Sharing out the kinetic energy in H₆⁵⁺ as a piece of the face-centred cubic lattice

Nuclei 1–6, each of charge 1, are fixed at (0,0,1), (0,1,0), (0,1,2), (1,1,1), (2,1,0) and (2,2,1), in units of 2.5/√2. An electron in ℝ³, at distances r₁, …, r₆ from them, has H = −½Δ − 1/r₁ − … − 1/r₆ in atomic units. How well do fragments of fewer than 6 nuclei bound its ground energy E from below?

Bounds are rounded outwards (lower ones down, upper ones up). Gaps, and the percentages of them closed, come from the printed bounds.

The point group is C₁, and no two sites are equivalent. The distances are
site | to 1 | to 2 | to 3 | to 4 | to 5 | to 6
1 | 0 | 2.5 | 2.5 | 2.5 | 4.33 | 5
2 | 2.5 | 0 | 3.54 | 2.5 | 3.54 | 4.33
3 | 2.5 | 3.54 | 0 | 2.5 | 5 | 4.33
4 | 2.5 | 2.5 | 2.5 | 0 | 2.5 | 2.5
5 | 4.33 | 3.54 | 5 | 2.5 | 0 | 2.5
6 | 5 | 4.33 | 4.33 | 2.5 | 2.5 | 0

If H is an average of Hamiltonians with charges on fewer sites, E is at least the average of their ground energies, since H's ground state is a trial state for each of these fragments. Single atoms do best with charge 6 each and the weights 1/6, 1/6, 1/6, 1/6, 1/6 and 1/6, which gives E ≥ −18. For more sites, a search with linear programs picks weights, and charges in steps of 0.5. Beyond pairs it skips some sets of sites, favouring the most spread out. Pairs are certified in spheroidal coordinates, larger fragments by Birman–Schwinger.

With nearest-neighbour pairs:
−½Δ − 3/r₁ − 3/r₃ (sites 2.5 apart) ≥ −5.735, weight 1/3
−½Δ − 3/r₂ − 3/r₄ (sites 2.5 apart) ≥ −5.735, weight 1/3
−½Δ − 3/r₅ − 3/r₆ (sites 2.5 apart) ≥ −5.735, weight 1/3
The charges add up: (1/3)(3) = 1 on {1}; (1/3)(3) = 1 on {2}; (1/3)(3) = 1 on {3}; (1/3)(3) = 1 on {4}; (1/3)(3) = 1 on {5}; (1/3)(3) = 1 on {6}. So E ≥ −(1/3)(5.735) − (1/3)(5.735) − (1/3)(5.735) ≥ −5.735.

With all pairs:
−½Δ − 3/r₁ − 3/r₆ (sites 5 apart) ≥ −5.101, weight 1/3
−½Δ − 3/r₂ − 3/r₄ (sites 2.5 apart) ≥ −5.735, weight 1/3
−½Δ − 3/r₃ − 3/r₅ (sites 5 apart) ≥ −5.101, weight 1/3
The charges add up: (1/3)(3) = 1 on {1}; (1/3)(3) = 1 on {2}; (1/3)(3) = 1 on {3}; (1/3)(3) = 1 on {4}; (1/3)(3) = 1 on {5}; (1/3)(3) = 1 on {6}. So E ≥ −(1/3)(5.101) − (1/3)(5.735) − (1/3)(5.101) ≥ −5.313.

With triples:
−½Δ − 2/r₁ − 2/r₄ − 2/r₅ (sites 2.5, 4.33, 2.5 apart) ≥ −3.650, weight 1/2
−½Δ − 2/r₂ − 2/r₃ − 2/r₆ (sites 3.54, 4.33, 4.33 apart) ≥ −3.076, weight 1/2
The charges add up: (1/2)(2) = 1 on {1}; (1/2)(2) = 1 on {2}; (1/2)(2) = 1 on {3}; (1/2)(2) = 1 on {4}; (1/2)(2) = 1 on {5}; (1/2)(2) = 1 on {6}. So E ≥ −(1/2)(3.650) − (1/2)(3.076) ≥ −3.363.

With quadruples:
−½Δ − 1.5/r₁ − 1.5/r₂ − 1.5/r₄ − 1.5/r₆ (sites 2.5, 2.5, 5, 2.5, 4.33, 2.5 apart) ≥ −3.033, weight 1/3
−½Δ − 1.5/r₁ − 1.5/r₃ − 1.5/r₅ − 1.5/r₆ (sites 2.5, 4.33, 5, 5, 4.33, 2.5 apart) ≥ −2.530, weight 1/3
−½Δ − 1.5/r₂ − 1.5/r₃ − 1.5/r₄ − 1.5/r₅ (sites 3.54, 2.5, 3.54, 2.5, 5, 2.5 apart) ≥ −2.991, weight 1/3
The charges add up: (1/3)(1.5) + (1/3)(1.5) = 1 on {1}; (1/3)(1.5) + (1/3)(1.5) = 1 on {2}; (1/3)(1.5) + (1/3)(1.5) = 1 on {3}; (1/3)(1.5) + (1/3)(1.5) = 1 on {4}; (1/3)(1.5) + (1/3)(1.5) = 1 on {5}; (1/3)(1.5) + (1/3)(1.5) = 1 on {6}. So E ≥ −(1/3)(3.033) − (1/3)(2.530) − (1/3)(2.991) ≥ −2.852.

All 6 nuclei together, with 8 Sturmian shells each, give −2.557 ≤ E ≤ −2.536 in 2.7 s. Gaps are measured from −2.536.
fragments | site sets tried | lower | gap/(−E) | previous gap closed | added time
atoms | 6 | −18 | 610% | – | –
nearest-neighbour pairs | 8 | −5.735 | 126% | 79% | 0.1 s
all pairs | 15 | −5.313 | 110% | 13% | 0.2 s
triples | 9 | −3.363 | 33% | 70% | 8.6 s
quadruples | 7 | −2.852 | 12% | 62% | 18 s

By weight, the chosen pairs are 4.17 apart, against 3.34 over all 15 pairs. Searching again without one pair takes −5.313 to −5.375 for {3,5}, −5.344 for {1,6} and −5.344 for {2,4}. The pair bound lets each fragment choose its own state, with these uncertified moments:
state | ⟨−½Δ⟩ | ⟨1/r⟩ at 1 | ⟨1/r⟩ at 2 | ⟨1/r⟩ at 3 | ⟨1/r⟩ at 4 | ⟨1/r⟩ at 5 | ⟨1/r⟩ at 6
{1,6}, charges 3, 3 | 4.50 | 1.60 | – | – | – | – | 1.60
{2,4}, charges 3, 3 | 4.33 | – | 1.68 | – | 1.68 | – | –
{3,5}, charges 3, 3 | 4.50 | – | – | 1.60 | – | 1.60 | –
all 6 | 0.55 | 0.492 | 0.483 | 0.427 | 0.942 | 0.393 | 0.367
On average they pay 4.44 of kinetic energy for 9.75 of attraction, where the real state pays 0.55 for 3.1.

The nuclei repel by at least 4.858, so the −5.313 from all pairs, unlike the atoms' bound, puts this geometry above −0.5, the energy of hydrogen and 5 distant bare nuclei.